Moment bounds for two spin-1 ions joined by a ligand at 95°

The cluster has six orbitals and eight electrons, with model parameters in eV:
- ions A and B: orbitals d₁ and d₂ at ε = −6.4; U = 5, J = 0.8
- ligand L: orbitals x and y at ε = −6; U = 3, J = 0.6
Each atom has Σ εᵢnᵢ + U Σ nᵢ↑nᵢ↓, plus Kanamori's (U − 5J/2)nᵢnⱼ − 2J Sᵢ·Sⱼ + J(c†ᵢ↑c†ᵢ↓cⱼ↓cⱼ↑ + h.c.) for each pair of its orbitals. The hopping −t Σσ (c†ᵢσ cⱼσ + h.c.) has t = 1.11 for A(d₁)–L(x); t = −1.11 for B(d₁)–L(x); t = 1.01 for A(d₁)–L(y) and B(d₁)–L(y).

E(S) is this finite model's lowest energy with total spin S, measured from −32.4 eV, the rounded minimum without hopping. Do high-degree operators on single atoms or bilinears between atoms give the better lower bound?

Bounds are rounded outwards (lower ones down, upper ones up). Gaps and percentages come from the printed numbers, and those marked ≤ are rounded up.

Writing n(s) for n electrons with spin s, the interacting atoms have these lowest energies at and near their fillings:
- A and B: 1(1/2) at −6.4; 2(0) at −8.6; 2(1) at −10.2; 3(1/2) at −8.2
- L: 2(0) at −9.6; 2(1) at −10.8; 3(1/2) at −12; 4(0) at −12

Without hopping, a lowest state has 2(1) on A, 4(0) on L and 2(1) on B, at −10.2 − 12 − 10.2. With it, numerical eigenvectors give E(0) ≤ −1.53550, E(1) ≤ −1.54259 and E(2) ≤ −1.55626. For certified lower bounds we minimize ⟨H⟩ over symmetric moments that make ⟨X†Y⟩ positive semidefinite for X and Y in one list for the whole cluster, in a state annihilated by Σnᵢ − 8, by the total Sᶻ − S and S⁺, and by operators that lead to an impossible sector. The list always has 1, c, c† and the bilinears within each atom.

One route adds the bilinears between atoms, which gives the D, Q and G conditions. The other makes each interacting atom's density matrix positive, and adds the spin-½ parts of its cubic operators c†cc and quintic ones c†c†ccc, with adjoints, in which just one orbital, a hopping one, appears an odd number of times. For example, with A's orbitals numbered in order, the commutator of c₁↑ with that atom's energy is −6.4c₁↑ + 5n₁↓c₁↑ + 2.6n₂↑c₁↑ + 3.4n₂↓c₁↑ − 0.8S⁻₂c₁↓ + 0.8c†₁↓c₂↓c₂↑. Spin dressing adds Sᶻc↑ + S⁻c↓, with an ion's spin and another atom's hopping electron.

constraints | moments for each S | seconds | E(0) ≥ | E(1) ≥ | E(2) ≥ | gap/|E(1)|
atomic density matrices | 87, 173, 173 | 0.3 | −2.308 | −2.308 | −1.6049 | 50%
those + cubic | 207, 413, 413 | 1.2 | −1.818 | −1.759 | −1.55629 | 14%
those + cubic + quintic | 487, 973, 973 | 8.2 | −1.772 | −1.725 | −1.55627 | 12%
DQG | 153, 354, 354 | 0.7 | −1.5460 | −1.54331 | −1.55627 | 0.047%
DQG + atomic density matrices | 163, 371, 371 | 1.7 | −1.5459 | −1.54331 | −1.55627 | 0.047%
both routes | 523, 1091, 1091 | 15 | −1.5450 | −1.54302 | −1.55627 | 0.028%
both + spin dressing | 636, 1343, 1343 | 16 | −1.5381 | −1.54300 | −1.55627 | 0.027%

For the triplet, which hopping takes down to −1.54 eV, the atomic route leaves 253 times the gap that DQG does. The trial states put the triplet 13.67 meV above the quintet, and the table proves at least 13.26 meV. These are some uncertified optimal moments for S = 1, each rounded on its own, where a hop is Σσ (c†c + h.c.).

mean of | first row | with cubic | DQG | last row | trial state, symmetrized
electrons in A(d₁) | 1.000 | 1.140 | 1.197 | 1.197 | 1.197
electrons in A(d₂) | 1.500 | 1.126 | 1.000 | 1.000 | 1.000
electrons in L(x) | 1.324 | 1.701 | 1.781 | 1.781 | 1.781
electrons in L(y) | 1.676 | 1.767 | 1.825 | 1.825 | 1.825
electrons in B(d₁) | 1.000 | 1.140 | 1.197 | 1.197 | 1.197
electrons in B(d₂) | 1.500 | 1.126 | 1.000 | 1.000 | 1.000
spin squared on A | 1.375 | 1.661 | 1.753 | 1.753 | 1.754
spin squared on B | 1.375 | 1.661 | 1.753 | 1.753 | 1.754
hop A(d₁)–L(x) | 1.338 | 0.732 | 0.599 | 0.599 | 0.599
hop A(d₁)–L(y) | 0.662 | 0.615 | 0.520 | 0.521 | 0.520
hop L(x)–B(d₁) | −1.338 | −0.732 | −0.599 | −0.599 | −0.599
hop L(y)–B(d₁) | 0.662 | 0.615 | 0.520 | 0.521 | 0.520
spin product of A and B | −0.324 | −0.561 | −0.820 | −0.820 | −0.820

Scaling every hopping changes the comparison as follows, leaving out S = 2 (within 1 meV throughout).

S | factor | E(S) ≤ | with cubic | gap | DQG | gap
0 | 0.25 | −0.13477 | −0.1392 | 3.3% | −0.13495 | 0.13%
0 | 0.5 | −0.4869 | −0.5356 | 10% | −0.4888 | 0.39%
0 | 2 | −5.2172 | −5.508 | 5.6% | −5.2483 | 0.60%
0 | 4 | −16.2806 | −16.3351 | 0.33% | −16.2912 | 0.065%
1 | 0.25 | −0.13490 | −0.1382 | 2.4% | −0.13491 | ≤0.01%
1 | 0.5 | −0.48820 | −0.5226 | 7.0% | −0.48830 | 0.020%
1 | 2 | −4.7856 | −5.177 | 8.2% | −4.8020 | 0.34%
1 | 4 | −13.2364 | −13.475 | 1.8% | −13.2446 | 0.062%